Bound states of a network with three attractive vertices and one lead

The wires are BE, CE, GH of length 1; AB, AC, BD, DF, DG, EF of length 2. A half-infinite lead starts at F. A continuous ψ has the energy ∫ψ′² + Σαψ(vertex)², with α = −1 at B and D; α = −1/2 at A; α = 0 at E, F and H; α = 1 at G; α = 2 at C. Count the levels λ = −κ² below the continuum, and bound them.

Bounds on λ and κ are rounded outwards (lower ones down, upper ones up), and for the supersolution κ coth κℓ is rounded down and κ/sinh κℓ up. Percentages and factors come from the printed bounds, and are rounded up.

For given vertex values, named after the vertices, the least energy is approached with ψ linear on the wires and nearly constant on the leads:

A²/2 + B² + 7C²/2 + D²/2 + 5E²/2 + F² + 5G²/2 + H² − AB − AC − BD − 2BE − 2CE − DF − DG − EF − 2GH
= (H − G)² + (3/2)(G − D/3)² + (1/2)(A − B − C)² + 3(C − B/6 − E/3)² + (5/12)(B − 6D/5 − 14E/5)² − (4/15)(D + 21E/4 + 15F/8)² + (25/4)(E + 17F/50)² + (243/200)F².

With one negative square, there is exactly one negative level.

Cutting every wire at its midpoint lowers all levels, and forcing ψ = 0 at a vertex's neighbours raises the lowest. Either way, each attractive vertex is left at the centre of a star, whose κ solves one equation.

vertex | cut star | pinned star
A | κ[2 tanh(κ)] = 1/2, κ ≤ 0.522 | unbound: Σ1/ℓ = 1 ≥ 1/2
B | κ[tanh(κ/2) + 2 tanh(κ)] = 1, κ ≤ 0.67 | unbound: Σ1/ℓ = 2 ≥ 1
D | κ[3 tanh(κ)] = 1, κ ≤ 0.612 | unbound: Σ1/ℓ = 3/2 ≥ 1

So λ₁ ≥ −0.449. No pinned star binds, though the network does.

For given vertex values, the least energy plus κ²∫ψ² is a quadratic form. Its matrix Q has the diagonal α + κ×(leads) + Σκ coth κℓ and the off-diagonals −κ/sinh κℓ. At κ = 0.41, (κ coth κℓ, κ/sinh κℓ) is (1.055, 0.973) for ℓ = 1; (0.607, 0.449) for ℓ = 2. Rounded down and applied to (39, 50, 12, 45, 26, 20, 12, 12), Q gives

A: 0.714×39 − 0.449×(50 + 12) = 0.008
B: 1.269×50 − 0.449×(39 + 45) − 0.973×26 = 0.436
C: 3.662×12 − 0.449×39 − 0.973×26 = 1.135
D: 0.821×45 − 0.449×(50 + 20 + 12) = 0.127
E: 2.717×26 − 0.973×(50 + 12) − 0.449×20 = 1.336
F: 1.624×20 − 0.449×(45 + 26) = 0.601
G: 2.662×12 − 0.449×45 − 0.973×12 = 0.063
H: 1.055×12 − 0.973×12 = 0.984

Such a positive vector with no negative row (a supersolution) makes Q positive semidefinite, so λ₁ ≥ −0.1681. In general Q has one negative pivot for each level below −κ². Take the pivots from A to H.

At κ = 0.401 they are 0.706, 0.972, 3.28, 0.595, 0.824, 0.430, 0.921, 0.023, and at 0.4 the negative one is H's −0.099, so −0.16081 ≤ λ₁ ≤ −0.16000.

Against that upper bound, κ² of the deepest cut star overstates the binding energy by at most a factor of 2.9, and the supersolution, with κ set just above the numerical ground state's, overstates it by at most 5.1%.

With R the inverse of the zero-energy form's matrix, changing one α by −1/Rᵥᵥ makes that form singular, and a level passes through zero.

vertex | α | Rᵥᵥ | the count becomes
A | −1/2 | 2 | 2 for α < −1
B | −1 | −28/243 | 0 for α ≥ 215/28 ≈ 7.68
C | 2 | 80/243 | 2 for α < −83/80 ≈ −1.04
D | −1 | 2/3 | 2 for α < −5/2
E | 0 | 62/243 | 2 for α < −243/62 ≈ −3.92
F | 0 | 200/243 | 2 for α < −243/200 ≈ −1.22
G | 1 | 20/27 | 2 for α < −7/20 ≈ −0.350
H | 0 | 47/27 | 2 for α < −27/47 ≈ −0.574